A ground-state mean from energy bounds: a multi-spin Ising model in a transverse field on two triangles that share a side

Each site has a spin ½ with Pauli matrices X, Y, Z, and a string is a product of these. Enclose ⟨O⟩ in any ground state, for
  (a) H = −Z₁Z₂Z₃ − Z₂Z₃Z₄ − 2X₁ − 2X₂ − 2X₃ − 2X₄
    O = X₁ + X₂ + X₃ + X₄
  (b) H = −2Z₁Z₂Z₃ − 2Z₂Z₃Z₄ − 5X₁ − 2X₂ − 2X₃ − 5X₄
    O = X₁ + X₂ + X₃ + X₄
  (c) H = 3Z₁Z₂Z₃ + 3Z₂Z₃Z₄ − 2X₁ − 2X₂ − 2X₃ − 2X₄
    O = X₁ + X₂ + X₃ + X₄

Bounds are rounded outwards (lower ones down, upper ones up). Percentages come from the rounded numbers as printed.

(a) For an upper bound, start from the state with X₁ = X₂ = X₃ = X₄ = 1. With c = cos θ and s = sin θ, U = exp(iθG/2) has U†PU = cP + i·sPG if P anticommutes with G. Apply U in turn for
  G = Z₂Z₃Y₄, c₁ = 40/41, s₁ = 9/41
  G = Y₁Z₂Z₃, c₂ = 40/41, s₂ = 9/41
Only products of the fixed strings have nonzero means in the starting state, so ⟨Z₁Z₂Z₃⟩ = s₂ = 9/41, ⟨Z₂Z₃Z₄⟩ = s₁ = 9/41, ⟨X₁⟩ = c₂ = 40/41, ⟨X₂⟩ = ⟨X₃⟩ = c₁c₂ = 1600/1681, ⟨X₄⟩ = c₁ = 40/41. This gives ⟨H⟩ = −9/41 − 9/41 − 2·(40/41) − 2·(1600/1681) − 2·(1600/1681) − 2·(40/41) ≤ −8.1487.

If K = H + λO has ⟨K⟩ ≥ L in every state, then in a ground state λ⟨O⟩ is at least L minus the trial energy.

For λ = 1, K = −Z₁Z₂Z₃ − Z₂Z₃Z₄ − X₁ − X₂ − X₃ − X₄. On any set of mutually anticommuting strings P, Σ⟨P⟩² ≤ 1, because the operator Σ⟨P⟩P has the mean Σ⟨P⟩² and squares to that same number. These inequalities can be added with weights. The weighted sets
  1 × {Z₁Z₂Z₃, X₁}
  1 × {Z₁Z₂Z₃, X₂}
  1 × {Z₂Z₃Z₄, X₃}
  1 × {Z₂Z₃Z₄, X₄}
add up to 2⟨Z₁Z₂Z₃⟩² + 2⟨Z₂Z₃Z₄⟩² + ⟨X₁⟩² + ⟨X₂⟩² + ⟨X₃⟩² + ⟨X₄⟩² ≤ 4. By Cauchy–Schwarz, with each squared coupling divided by its coefficient in that sum,
  ⟨K⟩² ≤ 4·(1/2 + 1/2 + 1 + 1 + 1 + 1) = 20,
so ⟨O⟩ ≥ (−√20 + 8.1487) ≥ 3.676.

For λ = −4, K = −Z₁Z₂Z₃ − Z₂Z₃Z₄ − 6X₁ − 6X₂ − 6X₃ − 6X₄. The weighted sets
  1 × {Z₁Z₂Z₃, X₁}
  1 × {Z₁Z₂Z₃, X₂}
  1 × {Z₂Z₃Z₄, X₃}
  1 × {Z₂Z₃Z₄, X₄}
add up to 2⟨Z₁Z₂Z₃⟩² + 2⟨Z₂Z₃Z₄⟩² + ⟨X₁⟩² + ⟨X₂⟩² + ⟨X₃⟩² + ⟨X₄⟩² ≤ 4. By Cauchy–Schwarz,
  ⟨K⟩² ≤ 4·(1/2 + 1/2 + 36 + 36 + 36 + 36) = 580,
so ⟨O⟩ ≤ (√580 − 8.1487)/4 ≤ 3.984.

Hence 3.676 ≤ ⟨O⟩ ≤ 3.984, which is 3.9% of [−4, 4]. Numerically (uncertified) ⟨O⟩ ≈ 3.915.

(b) For an upper bound, start from the state with X₁ = X₂ = X₃ = X₄ = 1. Apply U in turn for
  G = Z₂Z₃Y₄, c₁ = 40/41, s₁ = 9/41
  G = Y₁Z₂Z₃, c₂ = 40/41, s₂ = 9/41
Then ⟨Z₁Z₂Z₃⟩ = s₂ = 9/41, ⟨Z₂Z₃Z₄⟩ = s₁ = 9/41, ⟨X₁⟩ = c₂ = 40/41, ⟨X₂⟩ = ⟨X₃⟩ = c₁c₂ = 1600/1681, ⟨X₄⟩ = c₁ = 40/41. This gives ⟨H⟩ = −2·(9/41) − 2·(9/41) − 5·(40/41) − 2·(1600/1681) − 2·(1600/1681) − 5·(40/41) ≤ −14.4414.

For λ = 1, K = −2Z₁Z₂Z₃ − 2Z₂Z₃Z₄ − 4X₁ − X₂ − X₃ − 4X₄. The weighted sets
  4 × {Z₁Z₂Z₃, X₁}
  1 × {Z₁Z₂Z₃, X₂}
  1 × {Z₂Z₃Z₄, X₃}
  4 × {Z₂Z₃Z₄, X₄}
add up to 5⟨Z₁Z₂Z₃⟩² + 5⟨Z₂Z₃Z₄⟩² + 4⟨X₁⟩² + ⟨X₂⟩² + ⟨X₃⟩² + 4⟨X₄⟩² ≤ 10. By Cauchy–Schwarz,
  ⟨K⟩² ≤ 10·(4/5 + 4/5 + 16/4 + 1 + 1 + 16/4) = 116,
so ⟨O⟩ ≥ (−√116 + 14.4414) ≥ 3.671.

For λ = −4, K = −2Z₁Z₂Z₃ − 2Z₂Z₃Z₄ − 9X₁ − 6X₂ − 6X₃ − 9X₄. The weighted sets
  3 × {Z₁Z₂Z₃, X₁}
  2 × {Z₁Z₂Z₃, X₂}
  2 × {Z₂Z₃Z₄, X₃}
  3 × {Z₂Z₃Z₄, X₄}
add up to 5⟨Z₁Z₂Z₃⟩² + 5⟨Z₂Z₃Z₄⟩² + 3⟨X₁⟩² + 2⟨X₂⟩² + 2⟨X₃⟩² + 3⟨X₄⟩² ≤ 10. By Cauchy–Schwarz,
  ⟨K⟩² ≤ 10·(4/5 + 4/5 + 81/3 + 36/2 + 36/2 + 81/3) = 916,
so ⟨O⟩ ≤ (√916 − 14.4414)/4 ≤ 3.957.

Hence 3.671 ≤ ⟨O⟩ ≤ 3.957, which is 3.6% of [−4, 4]. Numerically ⟨O⟩ ≈ 3.854.

(c) For an upper bound, start from the state with X₁ = X₂ = X₃ = X₄ = 1. Apply U in turn for
  G = Z₂Z₃Y₄, c₁ = 15/17, s₁ = −8/17
  G = Y₁Z₂Z₃, c₂ = 15/17, s₂ = −8/17
Then ⟨Z₁Z₂Z₃⟩ = s₂ = −8/17, ⟨Z₂Z₃Z₄⟩ = s₁ = −8/17, ⟨X₁⟩ = c₂ = 15/17, ⟨X₂⟩ = ⟨X₃⟩ = c₁c₂ = 225/289, ⟨X₄⟩ = c₁ = 15/17. This gives ⟨H⟩ = 3·(−8/17) + 3·(−8/17) − 2·(15/17) − 2·(225/289) − 2·(225/289) − 2·(15/17) = −2736/289 ≤ −9.4671.

For λ = 1, K = 3Z₁Z₂Z₃ + 3Z₂Z₃Z₄ − X₁ − X₂ − X₃ − X₄. The weighted sets
  1 × {Z₁Z₂Z₃, X₁}
  1 × {Z₁Z₂Z₃, X₂}
  1 × {Z₂Z₃Z₄, X₃}
  1 × {Z₂Z₃Z₄, X₄}
add up to 2⟨Z₁Z₂Z₃⟩² + 2⟨Z₂Z₃Z₄⟩² + ⟨X₁⟩² + ⟨X₂⟩² + ⟨X₃⟩² + ⟨X₄⟩² ≤ 4. By Cauchy–Schwarz,
  ⟨K⟩² ≤ 4·(9/2 + 9/2 + 1 + 1 + 1 + 1) = 52,
so ⟨O⟩ ≥ (−√52 + 9.4671) ≥ 2.255.

For λ = −3, K = 3Z₁Z₂Z₃ + 3Z₂Z₃Z₄ − 5X₁ − 5X₂ − 5X₃ − 5X₄. The weighted sets
  1 × {Z₁Z₂Z₃, X₁}
  1 × {Z₁Z₂Z₃, X₂}
  1 × {Z₂Z₃Z₄, X₃}
  1 × {Z₂Z₃Z₄, X₄}
add up to 2⟨Z₁Z₂Z₃⟩² + 2⟨Z₂Z₃Z₄⟩² + ⟨X₁⟩² + ⟨X₂⟩² + ⟨X₃⟩² + ⟨X₄⟩² ≤ 4. By Cauchy–Schwarz,
  ⟨K⟩² ≤ 4·(9/2 + 9/2 + 25 + 25 + 25 + 25) = 436,
so ⟨O⟩ ≤ (√436 − 9.4671)/3 ≤ 3.805.

Hence 2.255 ≤ ⟨O⟩ ≤ 3.805, which is 19% of [−4, 4]. Numerically ⟨O⟩ ≈ 3.224.